Weighted clusters for the mixed-spin (1, 1/2) Heisenberg model on a planar tiling (3².4²; 3.4⁴; 4⁴), J = (1, 1, 1, 1)

Spins 1 (A and C sites) and 1/2 (B sites) sit on an infinite planar tiling with the polygons (3².4²; 3.4⁴; 4⁴) around its vertices. Its 2D cell has ten sites (A1 to A4, B1 to B4, C1, C2), and C1(0,1) is C1 shifted by (0,1) cells. Each cell's 22 bonds form four symmetry classes:
class 1, J₁ = 1: B1–B2, B3–B4 (making dimers)
class 2, J₂ = 1: A1–C1, A1–C2, A2–C1(0,1), A2–C2, A3–C1, A3–C2(−1,0), A4–C1(1,1), A4–C2 (making a connected net)
class 3, J₃ = 1: A1–B1, A2–B3, A3–B4(−1,−1), A4–B2(1,0) (making dimers)
class 4, J₄ = 1: A1–B3(0,−1), A1–B4(0,−1), A2–B1, A2–B2, A3–B1, A3–B2, A4–B3, A4–B4 (making squares)
H = Σ J Sᵢ·Sⱼ counts each bond once, with ħ = 1. Bound the ground-state energy per site, e.

Bounds are rounded outwards (lower ones down, upper ones up), and a tiny safety margin can shift even round values. Unless stated otherwise, gaps and percentages come from the printed numbers.

Let c₁, c₂, c₃, c₄ be the means of ⟨S·S⟩ over each class. Then e = 0.2 c₁ + 0.8 c₂ + 0.4 c₃ + 0.8 c₄. Adding angular momenta shows c₃ + 2c₄ ≥ −2 on a three-arm star (B1, A1, A2, A3), 4c₂ ≥ −5 on a four-arm star (C1, A1, A3, A2(0,−1), A4(−1,−1)) and c₁ + c₃ + 2c₄ ≥ −9/4 on a four-arm star (B1, B2, A1, A2, A3). Multiplying by 0.2, 0.2 and 0.2 and summing gives e ≥ −1.8500.

Any state bounds e from above. These repeat a unit along the given cell vectors, perhaps with commuting or disjoint gates on top, so that interval arithmetic can evaluate them on the infinite lattice.
optimized unit | repeated by | e ≤
ten unentangled spins | (1,0) (0,1) | −1.35 + 10⁻⁶
ten spins with 22 commuting gates exp(−iθSᶻSᶻ), one a bond, in local axes | (1,0) (0,1) | −1.5654
one 10-site cluster | (1,0) (0,1) | −1.5082
one 10-site cluster joined by one 4-site and two 3-site gates | (1,0) (0,1) | −1.5827

For Anderson's cluster bound, spread one cell's total couplings, 2 for c₁, 8 for c₂, 4 for c₃ and 8 for c₄, over the matching terms in a cluster, to make an operator W. Averaged over its symmetry copies, ⟨W⟩ = 10e in the ground state, so e ≥ λ/10 for its lowest eigenvalue λ. The weights can be tuned, and other terms added with weights that cancel over equivalent places, since neither changes that average. These are five of 35 clusters tried with tuned weights, each the best trade-off of bound and simplicity in its size range, except IV, picked as a weaker contrast:
I, A1 with its five neighbours: A1, B1, B3(0,−1), B4(0,−1), C1, C2
II, A1 with its five neighbours and one further site: A1, B1, B2, B3(0,−1), B4(0,−1), C1, C2
III, a class-1 bond with two of its four neighbours and six further sites: B1, B2, A2, A3, B3, B4(−1,−1), C1, C2, C1(0,1), C2(−1,0)
IV, a class-3 bond with six of its seven neighbours and two further sites: A1, B1, C1, C2, A2, A3, B3(0,−1), B4(0,−1), B3, B4(−1,−1)
V, B1 with its four neighbours and six further sites: B1, B2, A1, A2, A3, C1, C2, C1(0,1), C2(−1,0), B3, B4(−1,−1)

The table has certified lower bounds on e, with the number of free weights in brackets. The gap is from a row's best bound to the best trial state's energy, relative to that energy's magnitude, 1.5827.
cluster | sites | bonds by class | equal weights | tuned weights | added pair terms | added four-site terms | gap | seconds
I | 6 | 1+2+1+2 | −1.7501 | none free | −1.7501 (1) | none free | 11% | <0.1
II | 7 | 2+2+1+2 | −1.8127 | −1.7464 (1) | −1.7366 (3) | none free | 9.7% | 0.2
III | 10 | 1+4+2+4 | −1.7320 | none free | −1.7064 (3) | none free | 7.8% | 1
IV | 10 | 1+4+3+4 | −1.8248 | −1.7469 (3) | −1.7272 (7) | −1.7272 (10) | 9.1% | 2
V | 11 | 1+6+3+4 | −1.7351 | −1.7211 (4) | −1.7039 (18) | not run | 7.7% | 11
On V, tuned weights close 9.2% of the gap from −1.7351 and added pair terms 11%.

Number the sites of V from 1 to 11. Each row's terms share its weight evenly.
for | terms | equal weight | mean in a ground state of that W | tuned weight
c₁ | 1–2 | 2 | 0.237 | 2
c₂ | 3–6, 3–7 | 8/3 | −1.385 | 1.1
c₂ | 4–7, 5–6 | 8/3 | −1.183 | 3.6
c₂ | 4–8, 5–9 | 8/3 | −1.275 | 3.3
c₃ | 1–3 | 4/3 | −0.612 | 0.8
c₃ | 4–10, 5–11 | 8/3 | −0.637 | 3.2
c₄ | 1–4, 1–5 | 4 | −0.612 | 4.4
c₄ | 2–4, 2–5 | 4 | −0.653 | 3.6
Equal weights let c₂ be −1.385 on 3–6 but −1.183 on the equivalent 4–7. Tuning gives these two terms the weights 0.55 and 1.8, and both means become −1.289 in a mixture of the tuned W's lowest states. For total Sᶻ = 1, 2, 3, 4, 5, W's lowest levels are −17.2103, −17.2103, −17.2103, −15.9408, −14.1166, and no other sector goes below the least of them. With these rounded weights, interval Cholesky factorization proves W ≥ −17.2104, so e ≥ −1.7211.

That optimum still tells apart operators that the lattice makes equivalent. Added terms equalize the sets (a), (b) and (c) in turn, each the best of up to four tried, using six of the 14 further free weights.
set | added terms | mean just before its turn | weight
(a) | S·S on 6–7 | 0.890 | −0.7
(a) | S·S on 6–9, 7–8 | 0.972 | 1.9
(a) | S·S on 8–9 | 0.888 | −1.2
(b) | S·S on 1–6, 1–7 | 0.474 | −2.4
(b) | S·S on 2–8, 2–9 | 0.476 | −0.4
(b) | S·S on 6–11, 7–10 | 0.488 | 1.6
(b) | S·S on 8–10, 9–11 | 0.490 | 1.2
(c) | S·S on 1–10, 1–11 | 0.230 | −1.2
(c) | S·S on 2–10, 2–11 | 0.236 | 1.2
The eight earlier weights are now 2, 0, 3.9, 4.1, 0.5, 3.5, 4.6, 3.4. With this rounding, W ≥ −17.0456, so e ≥ −1.7046, a gain of 0.0165. With unrounded weights, the three steps bring 81%, 17% and 2% of the gain. The table's −1.7039 comes from a separate certificate, with all 18 free weights tuned to seven decimals.

The best lower bound is the table's entry for V with added pair terms, whose certificate isn't printed. So −1.7039 ≤ e ≤ −1.5827, which is 0.2327 to 0.3539 below the unentangled state's −1.35. Diagonalizing 10 sites with periods (1,0) (0,1) gives an uncertified −1.7295, which the lower bound rules out for the infinite lattice.
uncertified mean | optimum of cluster V | best trial state | difference × coefficient in e
c₁ | 0.2385 | 0.2362 | −0.0005
c₂ | −1.2808 | −1.1560 | 0.0998
c₃ | −0.6285 | −0.5417 | 0.0347
c₄ | −0.5944 | −0.6107 | −0.0130
The last column adds up to 0.1210, which differs from cluster V's gap of 0.1212 owing to rounding.

Reusing cluster III, without added terms, at other values of J₄ gives these bounds, beside its uncertified means:
J₄ | e ≥ | c₁ | c₂ | c₃ | c₄
0.25 | −1.5501 | −0.75 | −1.40 | −0.70 | 0.00
0.5 | −1.5501 | −0.75 | −1.40 | −0.70 | 0.00
0.75 | −1.6177 | 0.25 | −1.34 | −0.67 | −0.55
1.25 | −1.8534 | 0.25 | −1.28 | −0.64 | −0.62
1.5 | −1.9800 | 0.25 | −1.26 | −0.63 | −0.64
2 | −2.2441 | 0.25 | −1.22 | −0.61 | −0.67
Used as a trial state at another J₄, the original ground state has energy e + (0.8 c₄)(J₄ − 1), which can't be below that row's bound. Since e ≤ −1.5827, J₄ = 2 gives c₄ ≥ (−2.2441 + 1.5827)/0.8 ≥ −0.827 and J₄ = 0.5 gives c₄ ≤ (−1.5501 + 1.5827)/(−0.4) ≤ −0.081.